Density-matrix bounds for FCS⁻ as the C–S bond stretches, (6e, 6o)

The model geometry is Cs, with these bond lengths in Å: C–F 1.40; C–S 1.68. Angle: S–C–F 110°. From there C–S is set to r = 1.4, 1.68, 2, 2.4 and 2.9 Å, the pieces moving rigidly. At each point H is the Coulomb Hamiltonian of 6 electrons in the 6 natural orbitals of a ¹A′ CASSCF/def2-SVP solution, with 13 inner orbitals (11 a′, 2 a″) kept full. This finite model is defined by its integrals in double precision, and its lower bounds say nothing about the continuum.

Orbitals at 1.68 Å (Cs labels; main atomic weights):
1 (a′): σ(C–F); F 2p 70%, C 2p 24%
2 (a′): σ(C–S); S 3p 53%, C 2p 39%
3 (a″): π(C–S); S 3p 73%, C 2p 26%
4 (a″): π*(C–S); C 2p 67%, S 3p 26%
5 (a′): σ*(C–S); S 3p 36%, C 2p 27%, C 2s 20%
6 (a′): σ*(C–F); C 2p 55%, F 2p 16%, non-valence 14%

E(r) is H's lowest singlet eigenvalue, in millihartree (mEh) from −534.525 hartree. The correlation energy will mean its depth below the restricted Hartree–Fock solution of H that is reached from Φ, the closed-shell determinant of these orbitals with most weight in that state. How do the lower bounds hold up along this path, and do MP2 or coupled cluster fall below them?

Energy bounds are rounded outwards (lower ones down, upper ones up), and MP2, CCSD and CCSD(T) energies towards E. The bounds' gaps, and the percentages that follow, come from the printed numbers.

⟨H⟩ is linear in the one- and two-electron density matrices (the moments), so its minimum under conditions that every state obeys is a lower bound, here certified in interval arithmetic. The minimizing moments are called the optimum. With annihilators a, occupations n = a†a and their total N, ⟨B†B⟩ ≥ 0 for any linear combination B of monomials aa (D), a†a† (Q) or a†a (G). For aaa (T1) or a†aa (T2), the three-electron terms cancel in ⟨B†B + BB†⟩ ≥ 0. The moments are spin-invariant, and obey the sum rules ⟨X(N − 6)⟩ = ⟨XS_z⟩ = 0 for X = 1 or a†a.

Full CI gives the trial state Ψ (¹A′), which is numerically exact, so the gaps below are the lower bounds' own slack.
r | natural occupations | weight of Φ | correlation energy | E ≤
1.4 Å | 1.98 1.98 1.97 0.04 0.02 0.02 | 0.96 | 62.6 | 7.682
1.68 Å | 1.98 1.97 1.95 0.05 0.03 0.02 | 0.95 | 73.0 | −74.396
2 Å | 1.98 1.93 1.91 0.09 0.07 0.02 | 0.91 | 88.4 | −44.825
2.4 Å | 1.98 1.87 1.79 0.21 0.13 0.02 | 0.83 | 106 | 9.90
2.9 Å | 1.98 1.89 1.32 0.68 0.11 0.02 | 0.61 | 138 | 52.48

Lower bounds, with each gap as a share of the correlation energy:
r | DQ | DQG | DQG+T1 | DQG+T1+T2
1.4 Å | −153.4 (257%) | 4.74 (4.7%) | 6.995 (1.1%) | 7.604 (0.12%)
1.68 Å | −269.3 (267%) | −77.73 (4.6%) | −75.514 (1.5%) | −74.627 (0.32%)
2 Å | −306 (295%) | −49.87 (5.7%) | −47.41 (2.9%) | −45.656 (0.94%)
2.4 Å | −359 (348%) | −1.27 (11%) | 1.67 (7.8%) | 5.80 (3.9%)
2.9 Å | −377 (311%) | 38.81 (9.9%) | 42.49 (7.2%) | 49.83 (1.9%)
mean seconds | 0.03 | 0.05 | 0.09 | 0.4

Next is the DQG optimum, uncertified. An eigenvalue is the least value of a condition's mean square over B with coefficients of norm 1 (– if above −10⁻⁵).
r | DQG gap | largest difference from Ψ's occupations | T1 eigenvalue | T2 eigenvalue | gap closed by T1
1.4 Å | 2.942 | 0.0030 | −0.0033 | −0.0051 | 77%
1.68 Å | 3.334 | 0.0045 | −0.0050 | −0.0069 | 66%
2 Å | 5.045 | 0.013 | −0.0065 | −0.0088 | 49%
2.4 Å | 11.17 | 0.044 | −0.013 | −0.023 | 26%
2.9 Å | 13.67 | 0.080 | −0.031 | −0.050 | 27%

At 1.68 Å, Ψ has the leading weights |222000⟩ 0.948, |220200⟩ 0.017, |211110⟩ 0.013 (digits are occupations of that point's natural orbitals, in order). The DQG optimum violates T2, for example on orbitals 2 [σ(C–S)], 3 [π(C–S)], 4 [π*(C–S)] and 5 [σ*(C–S)]. Take B₁ = a†₄↓a₄↑a₂↑ and B₂ = a†₅↓a₄↑a₃↑ (braces are anticommutators).
rounded mean of | Ψ | DQG
{B₁†, B₁} = n₂↑n₄↑(1−n₄↓) + (1−n₂↑)(1−n₄↑)n₄↓ = n₄↓ + n₂↑n₄↑ − n₂↑n₄↓ − n₄↑n₄↓ | 0.0091 | 0.0076
{B₂†, B₂} = n₃↑n₄↑(1−n₅↓) + (1−n₃↑)(1−n₄↑)n₅↓ | 0.0011 | 0.0002
{B₁†, B₂} = −[n₄↑ + (1−n₄↑)]a†₂↑a†₅↓a₄↓a₃↑ = −a†₂↑a†₅↓a₄↓a₃↑ | 0.0029 | 0.0050
In the last column the cross term's size exceeds the Cauchy–Schwarz limit √(0.0076×0.0002) = 0.0012. For B = B₁ − 2B₂, ⟨B†B + BB†⟩ = 0.0076 + 4×0.0002 − 4×0.0050 = −0.0116, against 0.0019 in Ψ. Alone, this 2×2 block gives E ≥ −77.62, closing 3.3% of the gap.

That optimum also violates T1, for example on orbitals 1 [σ(C–F)], 3 [π(C–S)] and 4 [π*(C–S)]. For B = a₄↑a₃↑a₁↑, {B†, B} = n₁↑n₃↑n₄↑ + (1−n₁↑)(1−n₃↑)(1−n₄↑) = 1 − n₁↑ − n₃↑ − n₄↑ + n₁↑n₃↑ + n₁↑n₄↑ + n₃↑n₄↑ has the mean 0.0009 in Ψ, but −0.0014 in that optimum. Alone, this inequality gives E ≥ −77.69, closing 1.2% of the gap.

At 2.9 Å, where the DQG gap is largest in mEh, Ψ has the leading weights |222000⟩ 0.612, |220200⟩ 0.304, |211110⟩ 0.033. The DQG optimum violates T2, for example on orbitals 2 [σ(C–S)], 3 [π(C–S)] and 4 [π*(C–S)]. Take B₁ = a†₄↓a₃↑a₂↑, B₂ = a†₃↓a₄↑a₂↑ and B₃ = a†₃↓a₃↑a₂↑.
rounded mean of | Ψ | DQG
{B₁†, B₁} = n₂↑n₃↑(1−n₄↓) + (1−n₂↑)(1−n₃↑)n₄↓ = n₄↓ + n₂↑n₃↑ − n₂↑n₄↓ − n₃↑n₄↓ | 0.635 | 0.656
{B₂†, B₂} = n₂↑(1−n₃↓)n₄↑ + (1−n₂↑)n₃↓(1−n₄↑) | 0.330 | 0.303
{B₃†, B₃} = n₂↑n₃↑(1−n₃↓) + (1−n₂↑)(1−n₃↑)n₃↓ | 0.001 | −0.001
{B₁†, B₂} = −[n₂↑ + (1−n₂↑)]a†₃↑a†₃↓a₄↓a₄↑ = −a†₃↑a†₃↓a₄↓a₄↑ | 0.453 | 0.430
{B₁†, B₃} = −[n₂↑n₃↑ − (1−n₂↑)(1−n₃↑)]a†₃↓a₄↓ = (1 − n₂↑ − n₃↑)a†₃↓a₄↓ | −0.016 | 0.003
{B₂†, B₃} = [n₂↑(1−n₃↓) − (1−n₂↑)n₃↓]a†₄↑a₃↑ = (n₂↑ − n₃↓)a†₄↑a₃↑ | −0.011 | 0.031
The last column's −0.001 for B₃ is already impossible, and the cross terms make it worse. For B = B₁ − 2B₂ + 3B₃, ⟨B†B + BB†⟩ = 0.656 + 4×0.303 − 9×0.001 − 4×0.430 + 6×0.003 − 12×0.031 = −0.215, against 0.188 in Ψ. Alone, this 3×3 block gives E ≥ 40.00, closing 8.7% of the gap.

That optimum also violates T1, for example on orbitals 3 [π(C–S)], 4 [π*(C–S)] and 5 [σ*(C–S)]. Take B₁ = a₅↑a₄↓a₄↑, B₂ = a₅↑a₃↓a₃↑ and B₃ = a₅↑a₄↑a₃↓.
rounded mean of | Ψ | DQG
{B₁†, B₁} = n₄↑n₄↓n₅↑ + (1−n₄↑)(1−n₄↓)(1−n₅↑) = 1 − n₄↑ − n₄↓ − n₅↑ + n₄↑n₄↓ + n₄↑n₅↑ + n₄↓n₅↑ | 0.635 | 0.658
{B₂†, B₂} = n₃↑n₃↓n₅↑ + (1−n₃↑)(1−n₃↓)(1−n₅↑) | 0.330 | 0.300
{B₃†, B₃} = n₃↓n₄↑n₅↑ + (1−n₃↓)(1−n₄↑)(1−n₅↑) | 0.001 | 0.000
{B₁†, B₂} = [n₅↑ + (1−n₅↑)]a†₄↑a†₄↓a₃↓a₃↑ = a†₄↑a†₄↓a₃↓a₃↑ | −0.453 | −0.430
{B₁†, B₃} = −[n₄↑n₅↑ − (1−n₄↑)(1−n₅↑)]a†₄↓a₃↓ = (1 − n₄↑ − n₅↑)a†₄↓a₃↓ | 0.016 | −0.002
{B₂†, B₃} = −[n₃↓n₅↑ − (1−n₃↓)(1−n₅↑)]a†₃↑a₄↑ = (1 − n₃↓ − n₅↑)a†₃↑a₄↑ | −0.011 | 0.031
For B = B₁ + 2B₂ − 3B₃, the last column gives ⟨B†B + BB†⟩ = 0.658 + 4×0.300 + 9×0.000 − 4×0.430 + 6×0.002 − 12×0.031 = −0.222, against 0.188 in Ψ. Alone, this 3×3 block gives E ≥ 39.96, closing 8.4% of the gap.

MP2, CCSD (iterated from the CISD amplitudes) and CCSD(T) are floating-point values for the same H, on the restricted Hartree–Fock solution that Φ relaxes to. A value below a lower bound is marked with the first rung that shows it. A ? means that the printed bounds do not decide. Unmarked values lie above E.
r | HOMO–LUMO gap (hartree) | MP2 | CCSD | CCSD(T)
1.4 Å | 0.71 | 21.5 | 7.97 | 7.815
1.68 Å | 0.56 | −57.4 | −73.18 | −74.06
2 Å | 0.44 | −19.3 | −41.1 | −44.14
2.4 Å | 0.39 | 63.5 | 17.6 | 9.66 ?
2.9 Å | 0.35 | 156.1 | 67.7 | −151.1 < DQG
CCSD(T) is below this H's exact energy at 2.9 Å, by at least 49.83 − (−151.1) = 200.93 mEh (146% of the correlation energy).

One point's lower bound and another's upper bound enclose E(2.9 Å) − E(1.68 Å), which the trial energies put at 126.876.
conditions | at least | at most | width over that
DQG | 38.81 − (−74.396) = 113.206 | 52.48 − (−77.73) = 130.21 | 13%
DQG+T1 | 42.49 − (−74.396) = 116.886 | 52.48 − (−75.514) = 127.994 | 8.8%
DQG+T1+T2 | 49.83 − (−74.396) = 124.226 | 52.48 − (−74.627) = 127.107 | 2.3%
DQG proves that 1.68 Å is the lowest of these points in this orbital space, whereas DQ cannot rule out 1.4 Å, 2 Å, 2.4 Å or 2.9 Å.